A lower bound worked in full for HCB⁻ with B–C–H at 90°, (3e, 3o)

The model geometry is linear, with these bond lengths in Å: B–C 1.33; C–H 1.08. From there the angle B–C–H is set to 90°. H is the Coulomb Hamiltonian of 3 electrons in the 3 natural orbitals of a ²A′ CASSCF/STO-3G solution, with 5 inner orbitals (5 a′) kept full.

Orbitals (Cs labels; main atomic weights):
1 (a″): π(B–C); B 2p 51%, C 2p 49%
2 (a′): on B; B 2p 58%, B 2s 33%
3 (a″): π*(B–C); C 2p 51%, B 2p 49%

With E_pq = Σ_σ a†_pσ a_qσ, and leaving out the constant energy of the nuclei and inner orbitals, H = Σ h_pq E_pq + ½ Σ (pq|rs)(E_pq E_rs − δ_qr E_ps). The integrals below, rounded to whole millihartrees (mEh), define this finite model, whose lower bounds say nothing about the continuum. Those not related to them by permutation symmetry are zero.
h₁₁ = −749, h₂₂ = −780, h₃₃ = −417, h₁₃ = −64
(11|11) = 485, (22|22) = 582, (33|33) = 499, (11|22) = 410, (11|33) = 484, (22|33) = 427
(12|12) = 25, (13|13) = 155, (23|23) = 36
(11|13) = −20, (12|23) = 24, (13|22) = 97, (13|33) = −24

Enclose its lowest doublet energy E by a trial state and a certificate short enough to check.

Energy bounds are rounded outwards (lower ones down, upper ones up), and floors on eigenvalues and the certificate's constant are rounded down. Gaps come from the printed energies.

The determinant Φ with occupations |210⟩ has E₀ = 2h₁₁ + h₂₂ + (11|11) + 2(11|22) − (12|12) = −998. These orthogonal functions have its spin:
E₃₁²Φ/2, with coupling to Φ (13|13) = 155, lies −2h₁₁ + 2h₃₃ − (11|11) + (33|33) − 2(11|22) + 2(22|33) + (12|12) − (23|23) = 701 above it
E₃₂E₂₁Φ, with squared norm 2 and coupling to Φ h₁₃ + (11|13) + (12|23) + (13|22) = 37
On Φ and these, H − E₀ has the lower triangle [0; 155, 701; 37, −39, 638]. The coefficients 1, −0.21, −0.06 give E ≤ −998 − 37.3119/1.0513 ≤ −1033.49. Full CI, which is numerically exact, gives E ≤ −1035.005, so the correlation energy E₀ − E is 37.005 mEh.

On 3 electrons, H is a sum over pairs of K = (h + h′)/2 + v, where h and h′ act on the pair's two electrons and v is their repulsion. A doublet has on average 1.5 singlet and 1.5 triplet pairs. Each costs at least K's lowest eigenvalue for its spin (the D condition). The normalized pair 11 has 2×(−749)/2 + 485 = −264.0, and 12 has (−749 − 780)/2 + 410 ± 25. Here are K's blocks, as rounded lower triangles, each with a floor on its eigenvalues that was proved by exact elimination.
Singlet 11, 13, 22, 33: [−264.0; −73.5, 56.0; 25.0, 33.9, −198.0; 155.0, −79.2, 36.0, 82.0] ≥ −329.7
Singlet 12, 23: [−329.5; 89.0, −135.5] ≥ −364.2
Triplet 12, 23: [−379.5; −41.0, −207.5] ≥ −388.8
Triplet 13: −254.0
So E ≥ −1.5×364.2 − 1.5×388.8 = −1129.5, a gap of 255% of the correlation energy.

Holes give the Q condition. The full shell has the Fock elements F₁₁ = −749 + 485 + 2×410 − 25 + 2×484 − 155 = 1344, F₂₂ = −780 + 582 + 2×410 − 25 + 2×427 − 36 = 1415, F₃₃ = −417 + 499 + 2×484 − 155 + 2×427 − 36 = 1713 and F₁₃ = 62, and the energy tr(h + F) = 2526. Its 3 holes have −F for h and the same repulsion, and form 1.5 singlet and 1.5 triplet pairs.
Singlet 11, 13, 22, 33: [−859.0; −72.1, −889.5; 25.0, 33.9, −833.0; 155.0, −77.8, 36.0, −1214.0] ≥ −1280.3
Singlet 12, 23: [−944.5; 90.0, −1101.0] ≥ −1142.1
Triplet 12, 23: [−994.5; −42.0, −1173.0] ≥ −1182.4
Triplet 13: −1199.5
So E ≥ 2526 − 1.5×1280.3 − 1.5×1199.5 = −1193.7, a gap of 429%.

Subtracting squares first does better. Let γ_pq = ⟨E_pq⟩ and Γ_pq,rs = Σ_στ ⟨a†_pσ a†_qτ a_sτ a_rσ⟩ = Γ_qp,sr = Γ_rs,pq in a real state, so that ⟨H⟩ = Σ h_pq γ_pq + ½ Σ (pr|qs) Γ_pq,rs. ‖B‖² is ⟨B†B⟩ summed over any spin components, P†_pq = a†_p↑a†_q↓ + a†_q↑a†_p↓ (one term if p = q), and σ_pq = a†_p σ a_q with Pauli's matrices.
s₁ = ‖P†₁₁ − 0.49P†₁₃ + 0.23P†₃₃‖² = 1.5331 − 1.2401γ₁₁ − 0.293γ₃₃ + 1.2054γ₁₃ + 0.5Γ₁₁,₁₁ + 0.2401Γ₁₃,₁₃ + 0.2401Γ₁₃,₃₁ + 0.02645Γ₃₃,₃₃ − 0.98Γ₁₁,₁₃ + 0.23Γ₁₁,₃₃ − 0.2254Γ₁₃,₃₃
s₂ = ‖σ₁₃ − 0.21σ₃₁ + 0.19σ₁₁ − 0.13σ₂₂‖² = 0.2406γ₁₁ + 0.0507γ₂₂ + 3γ₃₃ + 1.14γ₁₃ − 0.1083Γ₁₁,₁₁ + 0.0494Γ₁₂,₁₂ + 0.0988Γ₁₂,₂₁ − 2.0882Γ₁₃,₁₃ − 1.0441Γ₁₃,₃₁ − 0.0507Γ₂₂,₂₂ − 0.9006Γ₁₁,₁₃ + 1.26Γ₁₁,₃₃ + 0.4108Γ₁₂,₂₃ + 0.2054Γ₁₂,₃₂
s₃ = ‖P†₂₂ + 0.15P†₁₁ + 0.05P†₃₃‖² = 1.025 − 0.0225γ₁₁ − γ₂₂ − 0.0025γ₃₃ + 0.01125Γ₁₁,₁₁ + 0.5Γ₂₂,₂₂ + 0.00125Γ₃₃,₃₃ + 0.15Γ₁₁,₂₂ + 0.0075Γ₁₁,₃₃ + 0.05Γ₂₂,₃₃

In ⟨H⟩ − 79.6s₁ − 93.2s₂ − 112.9s₃, these coefficients change:
constant: −1.5331×79.6 − 1.025×112.9 ≥ −237.76
γ₁₁: −749 + 1.2401×79.6 − 0.2406×93.2 + 0.0225×112.9 ≈ −670.17
γ₂₂: −780 − 0.0507×93.2 + 112.9 ≈ −671.83
γ₃₃: −417 + 0.293×79.6 − 3×93.2 + 0.0025×112.9 ≈ −672.99
γ₁₃: −128 − 1.2054×79.6 − 1.14×93.2 ≈ −330.2
Γ₁₁,₁₁: 242.5 − 0.5×79.6 + 0.1083×93.2 − 0.01125×112.9 ≈ 211.52
Γ₁₂,₁₂: 410 − 0.0494×93.2 ≈ 405.4
Γ₁₂,₂₁: 25 − 0.0988×93.2 ≈ 15.79
Γ₁₃,₁₃: 484 − 0.2401×79.6 + 2.0882×93.2 ≈ 659.51
Γ₁₃,₃₁: 155 − 0.2401×79.6 + 1.0441×93.2 ≈ 233.2
Γ₂₂,₂₂: 291 + 0.0507×93.2 − 0.5×112.9 ≈ 239.28
Γ₃₃,₃₃: 249.5 − 0.02645×79.6 − 0.00125×112.9 ≈ 247.25
Γ₁₁,₁₃: −40 + 0.98×79.6 + 0.9006×93.2 ≈ 121.94
Γ₁₁,₂₂: 25 − 0.15×112.9 ≈ 8.07
Γ₁₁,₃₃: 155 − 0.23×79.6 − 1.26×93.2 − 0.0075×112.9 ≈ 18.41
Γ₁₂,₂₃: 48 − 0.4108×93.2 ≈ 9.71
Γ₁₂,₃₂: 194 − 0.2054×93.2 ≈ 174.86
Γ₁₃,₃₃: −48 + 0.2254×79.6 ≈ −30.06
Γ₂₂,₃₃: 36 − 0.05×112.9 ≈ 30.36
Sharing each, unrounded, among its equal moments gives new integrals, and a new K.
Singlet 11, 13, 22, 33: [−247.12; −30.52, 221.12; 8.07, 33.94, −193.27; 18.41, −138.00, 30.36, −178.49] ≥ −252.02
Singlet 12, 23: [−249.81; 9.74, −209.41] ≥ −252.04
Triplet 12, 23: [−281.39; −0.02, −281.41] ≥ −281.43
Triplet 13: at least −245.28
So E ≥ −237.76 − 1.5×252.04 − 1.5×281.43 ≥ −1037.97, a gap of 8.0%, and with the short trial state −1037.97 ≤ E ≤ −1033.49.

What each square buys, with the weights optimized afresh each time:
square | E ≥ with those up to it | E ≥ with all but it
s₁ | −1061.3 | −1069.1
s₂ | −1048.7 | −1061.3
s₃ | −1037.9 | −1048.7

A semidefinite program over all squares of aa, a†a† and a†a (DQG) certifies −1037.10 (a gap of 5.7%, in 0.02 s). Adding T1 and T2′, the sums of two squares of cubic operators whose three-electron terms cancel, gives −1035.006 (exact but for rounding).